Frustrating spins 1 on a strip of 3 edge-sharing triangles

All 5 sites have spin s = 1. H = Σ J Sᵢ·Sⱼ over 7 bonds:
J = 1 on 1–2, 1–3, 3–5, 4–5
J = x on 2–3, 2–4, 3–4
As x rises from 0, bound the first point x* at which the ground state's total spin changes.

Bounds are rounded outwards (lower ones down, upper ones up), and the intercepts and slopes of the states' lines are rounded up. Percentages come from the printed bounds.

Write H = A + xB. For x ≤ 0, Lieb–Mattis applies to the sublattices {1,5} and {2,3,4}, of spins 2×1 = 2 and 3×1 = 3, so S = 1. Let E be the lowest energy with S = 1, and F that of the other 5 sectors. Certified diagonalization (<0.1 s) gives, at x = 0:
S | multiplets | energy ≥ | slope ⟨B⟩ ≤
0 | 6 | −5.284 | −0.476
1 | 15 | −5.831 | 2.525
2 | 15 | −4.406 | 2.614
3 | 10 | −2.375 | 2.550
4 | 4 | 0.381 | 2.619
The one sector left out has energy ≥ 3.999.

Split B into solvable pieces, with S(…) summing spins:
  0.5 S(2,3,4)² ≥ 0
Subtract the squares' s(s+1) terms, 1.5×2 = 3. So B ≥ −3. By Weyl, F ≥ −5.284 − 3x while E's state at x = 0 gives E ≤ −5.83 + 2.525x, so x* ≥ 0.546/5.525 ≥ 0.0988.

E and F are concave, so they lie above their chords and below their states' lines ⟨A⟩ + x⟨B⟩. The spin holds while one of E's lines is under F's chords, and has changed once one of F's lines is under E's chords. A coarse scan first finds the spin changed at x = 0.5, so start there.
x = 0.5: E ≥ −4.88 with line −4.729 − 0.298x, and F ≥ −5.599 (S = 0) with line −5.189 − 0.818x.
  −5.83 + 2.525x minus F's chord is −0.546 at 0 and 1.0315 at 0.5, so x* ≥ 0.5×0.546/1.5775 ≥ 0.173.
  S = 0's line from x = 0, −5.283 − 0.476x, minus E's chord is 0.548 at 0 and −0.641 at 0.5, so x* ≤ 0.5×0.548/1.189 ≤ 0.231.
x = 0.2: E ≥ −5.349 with line −5.801 + 2.264x, and F ≥ −5.39 (S = 0) with line −5.271 − 0.589x.
  −5.801 + 2.264x minus F's chord is −0.517 at 0 and 0.0418 at 0.2, so x* ≥ 0.2×0.517/0.5588 ≥ 0.1850.
  −5.271 − 0.589x minus E's chord is 0.56 at 0 and −0.0398 at 0.2, so x* ≤ 0.2×0.56/0.5998 ≤ 0.1868.
x = 0.186: E ≥ −5.3803 with line −5.8059 + 2.2893x, and F ≥ −5.3815 (S = 0) with line −5.2734 − 0.5805x.
  −5.8059 + 2.2893x minus F's chord is −0.5219 at 0 and 0.0014098 at 0.186, so x* ≥ 0.186×0.5219/0.5233098 ≥ 0.1854.
  −5.2734 − 0.5805x minus E's chord is 0.5576 at 0 and −0.001073 at 0.186, so x* ≤ 0.186×0.5576/0.558673 ≤ 0.1857.

So 0.1854 ≤ x* ≤ 0.1857. The width is 0.16% of the lower end, and Weyl's bound reached 53% of that end. To first order in x, S = 0 would cross at (−5.284 + 5.831)/(2.525 + 0.476) ≈ 0.182. Classical spins start to cant near 0.167. Further diagonalization finds a ground state with S = 0 at x = 0.187, 0.5, 1, 1.5, 2, 3, 5 and 10.